Ground state of a quantum graph with two independent loops and nine Dirichlet ends

The wires are AB, BC, BD, BE, CF, DH, EG, FH, GI, GJ, IL, JK, KL, CO, DO, EO, FO, HO, IO, JO, KO, LO of length 1. On each, the Hamiltonian is −d²/dx². At an end marked O, ψ = 0. At the vertices A to L, ψ is continuous and its outgoing slopes add up to zero. Bound the lowest level λ₁.

Bounds are rounded outwards (lower ones down, upper ones up), and the tabulated energies are rounded up. Gaps come from the printed bounds.

The total length is 22, and cutting AB would isolate a part from O, so rearrangement onto an interval with one free end gives λ₁ ≥ π²/1936 ≥ 0.00509.

The torsion function w solves −w″ = 1. Its vertex values, named after the vertices, obey Σ(own − neighbour's)/ℓ = Σℓ/2, summed over a vertex's wires, of lengths ℓ:

2A − 2B = 1
−A + 4B − C − D − E = 2
−2B + 6C − 2F = 3
−2B + 6D − 2H = 3
−2B + 6E − 2G = 3
−2C + 6F − 2H = 3
−2E + 6G − 2I − 2J = 3
−2D − 2F + 6H = 3
−2G + 6I − 2L = 3
−2G + 6J − 2K = 3
−2J + 6K − 2L = 3
−2I − 2K + 6L = 3

So (A, B, C, D, E, F, G, H, I, J, K, L) = (1787, 1534, 1069, 1069, 1199, 914, 1304, 914, 977, 977, 868, 868)/506.

wire | ℓ | w, with x from the first end | maximum | ∫w | ∫w²
AB | 1 | 1787/506 − x²/2 | 3.532 at A | 3.365 | 11.3451
BC | 1 | 767/253 − 106x/253 − x²/2 | 3.032 at B | 2.655 | 7.1233
BD | 1 | 767/253 − 106x/253 − x²/2 | 3.032 at B | 2.655 | 7.1233
BE | 1 | 767/253 − 41x/253 − x²/2 | 3.032 at B | 2.784 | 7.7882
CF | 1 | 1069/506 + 49x/253 − x²/2 | 2.131 at x = 49/253 | 2.043 | 4.1823
DH | 1 | 1069/506 + 49x/253 − x²/2 | 2.131 at x = 49/253 | 2.043 | 4.1823
EG | 1 | 109/46 + 179x/253 − x²/2 | 2.620 at x = 179/253 | 2.557 | 6.5415
FH | 1 | 457/253 + x/2 − x²/2 | 1.931 at x = 1/2 | 1.890 | 3.5722
GI | 1 | 652/253 − 37x/253 − x²/2 | 2.577 at G | 2.337 | 5.4991
GJ | 1 | 652/253 − 37x/253 − x²/2 | 2.577 at G | 2.337 | 5.4991
IL | 1 | 977/506 + 72x/253 − x²/2 | 1.971 at x = 72/253 | 1.906 | 3.6398
JK | 1 | 977/506 + 72x/253 − x²/2 | 1.971 at x = 72/253 | 1.906 | 3.6398
KL | 1 | 434/253 + x/2 − x²/2 | 1.840 at x = 1/2 | 1.799 | 3.2369
CO | 1 | 1069/506 − 408x/253 − x²/2 | 2.113 at C | 1.140 | 1.6721
DO | 1 | 1069/506 − 408x/253 − x²/2 | 2.113 at D | 1.140 | 1.6721
EO | 1 | 109/46 − 43x/23 − x²/2 | 109/46 at E | 1.268 | 2.0774
FO | 1 | 457/253 − 661x/506 − x²/2 | 1.806 at F | 0.986 | 1.2465
HO | 1 | 457/253 − 661x/506 − x²/2 | 1.806 at H | 0.986 | 1.2465
IO | 1 | 977/506 − 362x/253 − x²/2 | 1.931 at I | 1.049 | 1.4119
JO | 1 | 977/506 − 362x/253 − x²/2 | 1.931 at J | 1.049 | 1.4119
KO | 1 | 434/253 − 615x/506 − x²/2 | 1.715 at K | 0.941 | 1.1322
LO | 1 | 434/253 − 615x/506 − x²/2 | 1.715 at L | 0.941 | 1.1322

For a positive function, the least value of −w″/w is a lower bound (Barta), so λ₁ ≥ 1/max w ≥ 0.2831. As a trial state, w gives λ₁ ≤ ∫w/∫w² ≈ 39.78/86.38, at most 0.4606.

Grounding one more vertex (ψ = 0 there) gives a lowest level of at most λ₂. The new torsion function peaks at 2.353 for A, 2.052 for B, 2.537 for C, 2.537 for D, 27/11 for E, 3.096 for F, 43/14 for G, 3.096 for H, 3.369 for I, 3.369 for J, 3.458 for K and 3.458 for L. With B grounded it has A = 1/2, C = 9/10, D = 9/10, E = 33/28, F = 6/5, G = 57/28, H = 6/5, I = 12/7, J = 12/7, K = 45/28, L = 45/28 and peaks on GI and on GJ, so Barta gives λ₂ ≥ 0.487.

With more digits, the energy of w is 39.778/86.376 ≈ 0.46052, and its variance is 22/86.376 − 0.46052² ≈ 0.04262. Temple's bound is 0.46052 − 0.04262/(0.487 − 0.46052), which leaves nothing. Each further step solves −v″ = w and replaces w by v. The table gives its energy and variance, and Temple's bound both with λ₂ ≥ 0.487 and with λ₂ ≥ 0.665, which an exact count of levels proves.

step | upper | variance | lower, with 0.487 | with 0.665 | smaller gap/upper | time so far
1 | 0.4606 | 0.04262 | no bound | 0.2520 | 45% | <1 ms
2 | 0.44271 | 0.002205 | 0.3929 | 0.4327 | 2.3% | 3 ms
3 | 0.43901 | 0.000564 | 0.4272 | 0.4365 | 0.57% | 5 ms
4 | 0.43783 | 0.000196 | 0.43384 | 0.43696 | 0.20% | 8 ms

With the bound on λ₂ at 1.52 times the last energy, this converges slowly. On a wire of length ℓ, a solution of energy k² is fixed by its end values, which allows an exact count. The number of levels below k² is Σ⌊kℓ/π⌋ plus the number of negative Gaussian pivots of the vertex matrix with diagonal Σ cot kℓ and off-diagonals −1/sin kℓ.

Here every kℓ is below π, so only the pivots count.

k | pivots, A to L | count
0.661 | 1.29, 3.08, 3.00, 2.75, 2.30, 2.70, 2.62, 0.822, 2.53, 1.82, 2.40, 0.015 | 0
0.6611 | 1.29, 3.08, 3.00, 2.75, 2.30, 2.70, 2.62, 0.819, 2.52, 1.82, 2.40, −0.0032 | 1

The count alone gives 0.43692 ≤ λ₁ ≤ 0.43706. The iteration's best lower bound is sharper, so in all 0.43696 ≤ λ₁ ≤ 0.43706.